A particle in a wavy disc with the harmonics 2, 3 and 5

A hard wall follows (ρ cos t, ρ sin t), with ρ = 1 + 0.1 cos 2t + 0.05 cos 3t + 0.05 cos 5t. Bound the lowest eigenvalue λ of the continuum −∇² inside.

Bounds, including those on the sums u and v, are rounded outwards (lower ones down, upper ones up). Percentages come from the printed bounds.

The area is 1.0075π, so Faber–Krahn gives λ ≥ 5.740. In polar coordinates, these two sums solve −∇²ψ = k²ψ exactly, for k = 2.41 and 2.47:

u = J₀(2.41r) − 0.04 J₁(2.41r) cos θ + 0.28 J₂(2.41r) cos 2θ + 0.23 J₃(2.41r) cos 3θ − 0.22 J₄(2.41r) cos 4θ + 3.5 J₅(2.41r) cos 5θ − 0.66 J₆(2.41r) cos 6θ − 30 J₇(2.41r) cos 7θ
v = J₀(2.47r) + 0.26 J₂(2.47r) cos 2θ + 0.2 J₃(2.47r) cos 3θ − 0.02 J₄(2.47r) cos 4θ + 3.1 J₅(2.47r) cos 5θ − 0.67 J₆(2.47r) cos 6θ − 26 J₇(2.47r) cos 7θ

Along the part of the wall that symmetry doesn't repeat, with each term rounded to three decimals and left out if that gives zero:

t | r | u on the wall | v on the wall
0° | 1.200 | −0.221 − 0.015 + 0.135 + 0.067 − 0.026 + 0.129 − 0.006 − 0.060 = 0.003 | −0.248 + 0.126 + 0.061 − 0.003 + 0.127 − 0.007 − 0.061 = −0.005
15° | 1.135 | −0.158 − 0.017 + 0.115 + 0.042 − 0.011 + 0.026 + 0.011 = 0.008 | −0.186 + 0.108 + 0.039 − 0.001 + 0.026 + 0.011 = −0.003
30° | 1.007 | −0.011 − 0.018 + 0.061 + 0.007 − 0.052 + 0.002 + 0.017 = 0.006 | −0.042 + 0.058 + 0.001 − 0.051 + 0.003 + 0.017 = −0.014
45° | 0.929 | 0.088 − 0.016 − 0.028 + 0.011 − 0.029 − 0.008 = 0.018 | 0.058 − 0.025 + 0.001 − 0.029 − 0.008 = −0.003
60° | 0.925 | 0.094 − 0.011 − 0.056 − 0.039 + 0.005 + 0.020 − 0.001 − 0.005 = 0.007 | 0.064 − 0.053 − 0.035 + 0.001 + 0.020 − 0.002 − 0.006 = −0.011
75° | 0.926 | 0.092 − 0.006 − 0.097 − 0.027 − 0.006 + 0.040 + 0.011 = 0.007 | 0.062 − 0.093 − 0.025 − 0.001 + 0.039 + 0.011 = −0.007
90° | 0.900 | 0.128 − 0.109 − 0.010 + 0.001 = 0.010 | 0.098 − 0.104 − 0.001 + 0.001 = −0.006
105° | 0.900 | 0.127 + 0.006 − 0.094 + 0.026 − 0.005 − 0.035 − 0.009 = 0.016 | 0.097 − 0.090 + 0.024 − 0.034 − 0.009 = −0.012
120° | 0.975 | 0.029 + 0.011 − 0.059 + 0.043 + 0.007 − 0.026 − 0.002 + 0.008 = 0.011 | −0.002 − 0.056 + 0.040 + 0.001 − 0.026 − 0.002 + 0.008 = −0.037
135° | 1.071 | −0.088 + 0.013 + 0.038 + 0.018 + 0.056 + 0.020 = 0.057 | −0.118 + 0.034 + 0.002 + 0.055 + 0.021 = −0.006
150° | 1.093 | −0.113 + 0.016 + 0.065 + 0.010 + 0.075 + 0.004 − 0.029 = 0.028 | −0.143 + 0.061 + 0.001 + 0.074 + 0.004 − 0.029 = −0.032
165° | 1.038 | −0.050 + 0.019 + 0.108 − 0.035 − 0.008 − 0.018 − 0.006 = 0.010 | −0.080 + 0.102 − 0.032 − 0.001 − 0.018 − 0.006 = −0.035
180° | 1.000 | −0.003 + 0.021 + 0.121 − 0.046 − 0.014 − 0.058 − 0.002 + 0.018 = 0.037 | −0.033 + 0.115 − 0.042 − 0.001 − 0.057 − 0.003 + 0.019 = −0.002

A fine grid with a bound on the second derivative proves u ≥ 0.0018 and v ≤ −0.0015 on the whole wall. As v(0) = 1, a nodal domain of v lies inside, so λ ≤ 2.47² = 6.1009. If u were negative somewhere inside, that nodal domain would have the level 2.41², and so by Faber–Krahn an area of at least 0.9957π. For r ≤ 0.15, |Jₘ(x)| ≤ (x/2)ᵐ/m! gives u ≥ J₀(0.3615) − 0.013 > 0. The remaining area 0.985π is too small. So u is positive, and by Barta λ ≥ 2.41² = 5.8081. Linear programs for the coefficients, which must leave a margin for the gaps in the grid, give:

highest order | lower | upper | gap/upper | time
0 | 4.01 | 7.27 | 45% | 0.1 s
1 | 4.41 | 7.20 | 39% | 0.2 s
2 | 5.26 | 6.61 | 20% | 0.2 s
4 | 5.44 | 6.41 | 15% | 0.3 s
7 | 5.86 | 6.07 | 3.5% | 0.4 s
11 | 5.935 | 5.986 | 0.85% | 1.0 s
17 | 5.9564 | 5.9648 | 0.14% | 1.5 s

The best lower bound, 5.9564, beats Faber–Krahn by 3.8%.